Temple's bound for an excited level of H₇⁶⁺ as a centred hexagon

Nucleus 1 (charge 1) is at (0,0,0); nuclei 2–7 (charge 1) are at height z = 0, 4 from the z axis, at azimuths 0°, 60°, …, 300°. They are held fixed. An electron in ℝ³, at distances r₁, …, r₇ from them, has H = −½Δ − 1/r₁ − … − 1/r₇ in atomic units. We enclose the lowest level E that transforms like z under D₆h, about the centroid, from a trial function's mean ⟨H⟩ and variance σ².

Bounds are rounded outwards (lower ones down, upper ones up), and gaps come from the printed numbers. Each basis's ⟨H⟩ and Eckart's numerator are rounded up, and ρ and Eckart's denominator down.

The point group D₆h makes the sites within {2–7} equivalent. The distances, which the sums use unrounded, are
site | to 1 | to 2 | to 3 | to 4 | to 5 | to 6 | to 7 | others' charge/distance, summed
1 | 0 | 4 | 4 | 4 | 4 | 4 | 4 | 1.50
2 | 4 | 0 | 4 | 6.93 | 8 | 6.93 | 4 | 1.16

All trial functions below have E's symmetry. If ρ is at most the next level of that symmetry, then ⟨(H−E)(H−ρ)⟩ ≥ 0, so E ≥ ⟨H⟩ − σ²/(ρ − ⟨H⟩) once ⟨H⟩ < ρ. Birman–Schwinger with N Sturmian shells on each of the 7 sites and a bounded tail certifies these floors under the first three such levels:
N | lowest | second | third | time
2 | −3.13 | −3.13 | −2.73 | 9 ms
4 | −1.59 | −1.46 | −1.30 | 10 ms
6 | −1.43 | −1.13 | −0.953 | 10 ms
8 | −1.42 | −1.07 | −0.922 | 20 ms
12 | −1.42 | −1.07 | −0.917 | 60 ms
20 | −1.413 | −1.060 | −0.9160 | 1.0 s
So take ρ = −1.06.

Now give each site Gaussians with exponents 0.008×2.5ʲ, j = 0–16 for p, 0–7 for d and 2–5 for f, and keep their combinations of that symmetry; the interval integrals take 5.5 s. Temple uses the Ritz vector, and Lehmann's bound is Temple's maximized over the basis, which grows in j or in angular momentum, whichever gives the smaller σ². The split is the percentage of σ² within 0.12 of a site, from 0.12 to 1.2, and beyond 1.2 (uncertified).
basis | size | ⟨H⟩ | σ² ≤ | split | Temple | Lehmann | its gap/(−E)
p, j≤4 | 10 | −1.4039 | 0.0126 | 1/37/62 | −1.441 | −1.437 | 2.3%
pd, j≤4 | 15 | −1.4099 | 0.00775 | 1/53/46 | −1.433 | −1.428 | 1.3%
pd, j≤6 | 21 | −1.41087 | 0.00363 | 2/15/83 | −1.4213 | −1.4186 | 0.55%
pdf, j≤6 | 33 | −1.41260 | 0.000632 | 10/69/21 | −1.4144 | −1.4142 | 0.11%
pdf, j≤8 | 38 | −1.412616 | 0.000180 | 12/22/66 | −1.41313 | −1.41302 | 0.029%
pdf, j≤11 | 44 | −1.412616 | 0.000168 | 4/25/71 | −1.41310 | −1.41292 | 0.022%
pdf, j≤16 | 54 | −1.412616 | 0.000176 | 7/26/67 | −1.41312 | −1.41292 | 0.022%
In the last row Temple's bound is 0.000176/0.353 ≈ 0.00050 under ⟨H⟩, and doesn't beat the Sturmian floor −1.413.

Raising the top exponent from 2.0 to 12 divides σ² by 3.5 and lifts Temple's bound by 0.0013, while the unrounded ⟨H⟩ moves by 1×10⁻⁵.

Leaving out some of the 54 functions moves the two unrounded bounds as follows:
left out | ⟨H⟩ rises by | Lehmann falls by
j>8 | 1.5×10⁻⁷ | 0.00010
exponents up to 0.02 | 2.5×10⁻⁶ | 1.1×10⁻⁵
d | 0.00076 | 0.0025
f | 0.0017 | 0.0046
those on {1} | 0.028 | 0.0027
those on {2–7} | 0.0039 | 0.0052

The second level's floor from N = 4, −1.46, is under E itself and can't serve as ρ. With ρ = −1.13 from N = 6, Temple's last gap would be 0.00062 in place of 0.00050. Lehmann's method with two levels under ρ = −0.916 gives E ≥ −1.41270. Its floor for the second level of this symmetry, with the second Ritz value, puts that level in [−1.05985, −1.05903], which is [0.35276, 0.35367] above E. By Eckart's inequality, at most (⟨H⟩ − E)/(ρ − E) ≤ 8.4×10⁻⁵/0.352 ≤ 0.00024 of the last Ritz vector's squared norm lies outside the true state. Altogether −1.4127 ≤ E ≤ −1.412616.